The 6gσ level of ArH¹⁸⁺ at R = 2 bohr

An electron in ℝ³ has H = −½Δ − 18/r_A − 1/r_B in atomic units, with A and B fixed 2 apart. In ξ = (r_A+r_B)/2 and η = (r_B−r_A)/2, 6gσ has axial angular momentum m = 0, one node in ξ and 4 nodes in η. We enclose the 6gσ eigenvalue E.

Bounds are rounded outwards (lower ones down, upper ones up). Gaps and percentages come from the printed numbers, unless stated otherwise.

At R = 0 the level is the 6g state of charge 19, at −361/72. 2sσ, 3pσ, 4dσ, 5fσ and 6gσ never cross, so at large R they end at −81/2 (n = 2 on A), −18 (n = 3 on A), −81/8 (n = 4 on A), −162/25 (n = 5 on A) and −9/2 (n = 6 on A), 6gσ with parabolic numbers n₁ = 1, n₂ = 4.

With E = −(1/2)p², 2r_Ar_B(H−E) splits into
X = −∂(ξ²−1)∂ + p²(ξ²−1) − 38ξ on ξ > 1 and Y = −∂(1−η²)∂ + p²(1−η²) − 34η on |η| < 1.
Let α be X's second eigenvalue, and β Y's fifth. Both grow with p, and they cancel at the p of 6gσ. So any p and λ with α ≥ λ ≥ −β prove E ≥ −(1/2)p², and the reverse inequalities prove the reverse.

For a lower bound take p = 3.26 and λ = −32.6, and put ν = 38/2p = 950/163 and x = 6.52(ξ−1). Expand in Laguerre functions, f = e^(−x/2) Σ cₖLₖ(x). X is the diagonal 13.04(k+1/2) − ν(ν−1) − 38, plus D†D with D = x d/dx + x/2 − 787/163. D†D is a sum of squares that link neighbouring k. Dropping the squares that reach k ≥ 4 can only lower X + 32.6. It leaves a diagonal tail ≥ 25.1 and this form, exact in the proof and rounded here:
−27.02c₀² − 13.98c₁² − 0.9399c₂² + 12.10c₃² + (4.828c₀ + c₁)² + (3.828c₁ + 2c₂)² + (2.828c₂ + 3c₃)².
Gaussian elimination, here and below on the exact form, gives the pivots −3.71 (c₀), 7.96 (c₁), 3.70 (c₂), 1.62 (c₃). Each negative one counts an eigenvalue under λ, and with one negative pivot, α ≥ −32.6.

On series Σ (2l+1)uₗPₗ(η) of Legendre polynomials, Y − 32.6 has the form Σ [(2l+1)(l²+l−66.6)uₗ² + 34(l+1)(uₗ−uₗ₊₁)² + 10.6276(l+1)(l+2)(uₗ−uₗ₊₂)²/(2l+3)]. Dropping the squares that reach l ≥ 10 leaves a tail ≥ 43.4 and this symmetric 10×10 band matrix:
l | diagonal | to l+1 | to l+2 | pivot
0 | −25.51 | −34 | −7.085 | −25.5
1 | −79.05 | −68 | −12.75 | −33.7
2 | −107.7 | −102 | −18.22 | −4.10
3 | −107.8 | −136 | −23.62 | 1455
4 | −66.20 | −170 | −28.98 | −18.2
5 | 29.35 | −204 | −34.34 | 1550
6 | 190.9 | −238 | −39.68 | 235
7 | 430.3 | −272 | −45.01 | 191
8 | 709.5 | −306 | – | 193
9 | 795.6 | – | – | 37.2
With 4 negative pivots, β ≥ 32.6 and E ≥ −(1/2)(3.26)² ≥ −5.32.

For an upper bound keep every square, but set the coefficients with k ≥ 4 or l ≥ 10 to zero, which can only raise α and β. At p = 3.22, λ = −32.8 and ν = 950/161, X + 32.8 gives
−27.68c₀² − 14.80c₁² − 1.917c₂² + 10.96c₃² + (4.901c₀ + c₁)² + (3.901c₁ + 2c₂)² + (2.901c₂ + 3c₃)² + (1.901c₃)²,
with pivots −3.66 (c₀), 7.98 (c₁), 2.87 (c₂), −2.82 (c₃), so α < −32.8. Y − 32.8 gives Σ [(2l+1)(l²+l−66.8)uₗ² + 34(l+1)(uₗ−uₗ₊₁)² + 10.3684(l+1)(l+2)(uₗ−uₗ₊₂)²/(2l+3)]:
l | diagonal | to l+1 | to l+2 | pivot
0 | −25.89 | −34 | −6.912 | −25.9
1 | −79.96 | −68 | −12.44 | −35.3
2 | −109.3 | −102 | −17.77 | −9.13
3 | −110.1 | −136 | −23.04 | 617
4 | −69.15 | −170 | −28.28 | −35.3
5 | 25.74 | −204 | −33.50 | 835
6 | 186.6 | −238 | −38.71 | 204
7 | 425.4 | −272 | −43.91 | 139
8 | 754.2 | −306 | – | 22.2
9 | 1185 | – | – | −6256
With 5 negative pivots, β < 32.8 and E < −5.18.

Keeping N Laguerre and L Legendre terms, and tuning p, gives these bounds on E. The spreads are the distances between the two bounds on α, and on β, at the true p.
N | L | α spread | β spread | lower | upper | gap/(−E) | time
0 | 0 | – | – | −41.0 | none | – | 6 ms
3 | 6 | 2 | 15 | −8.85 | −3.89 | 95% | 9 ms
4 | 8 | 0.1 | 2 | −5.57 | −5.07 | 9.5% | 9 ms
4 | 10 | 0.1 | 0.2 | −5.295 | −5.229 | 1.3% | 7 ms
5 | 12 | 0.001 | 0.002 | −5.24567 | −5.24516 | 0.0097% | 10 ms
6 | 14 | 1×10⁻⁷ | 4×10⁻⁶ | −5.24526623 | −5.24526542 | 1.5×10⁻⁵% | 9 ms
6 | 16 | 1×10⁻⁷ | 4×10⁻⁹ | −5.245265490 | −5.245265466 | 4.6×10⁻⁷% | 10 ms
The first row, with no squares, solves 6p + 19/p − 361/p² = 52. With long cuts but one whole group of squares omitted, the bound is −17.9 without 34(1−η) (241% too low), −7.33 without D†D (40% too low) and −6.90 without p²(1−η²) (32% too low).

Uncertified, the eigenfunctions of X and Y for 6gσ have ⟨ξ⟩ = 1.596, ⟨ξ²⟩ = 2.949, ⟨η⟩ = −0.351 and ⟨η²⟩ = 0.500. So ⟨1/r_A⟩ = (1.596 − 0.351)/(2.949 − 0.500) = 0.508, ⟨1/r_B⟩ = (1.596 + 0.351)/(2.949 − 0.500) = 0.795. Their unrounded values give ⟨−½Δ⟩ = 4.70 and, by the virial theorem, dE/dR = 0.27.

Stretching ArH¹⁸⁺ in 6gσ, cuts that reach a gap of 0.01% before rounding give:
R | p | N | L | E
1 | 1.6 | 6 | 10 | [−5.1377, −5.1376]
2 | 3.2 | 5 | 12 | [−5.2457, −5.2451]
3 | 4.7 | 5 | 14 | [−4.9865, −4.9860]
5 | 7.7 | 5 | 18 | [−4.7624, −4.7623]
8 | 12 | 4 | 21 | [−4.6502, −4.6496]
15 | 23 | 4 | 28 | [−4.5739, −4.5735]
At R = 2 the level is below both its limits, so neither −361/72 nor −9/2 bounds it from below.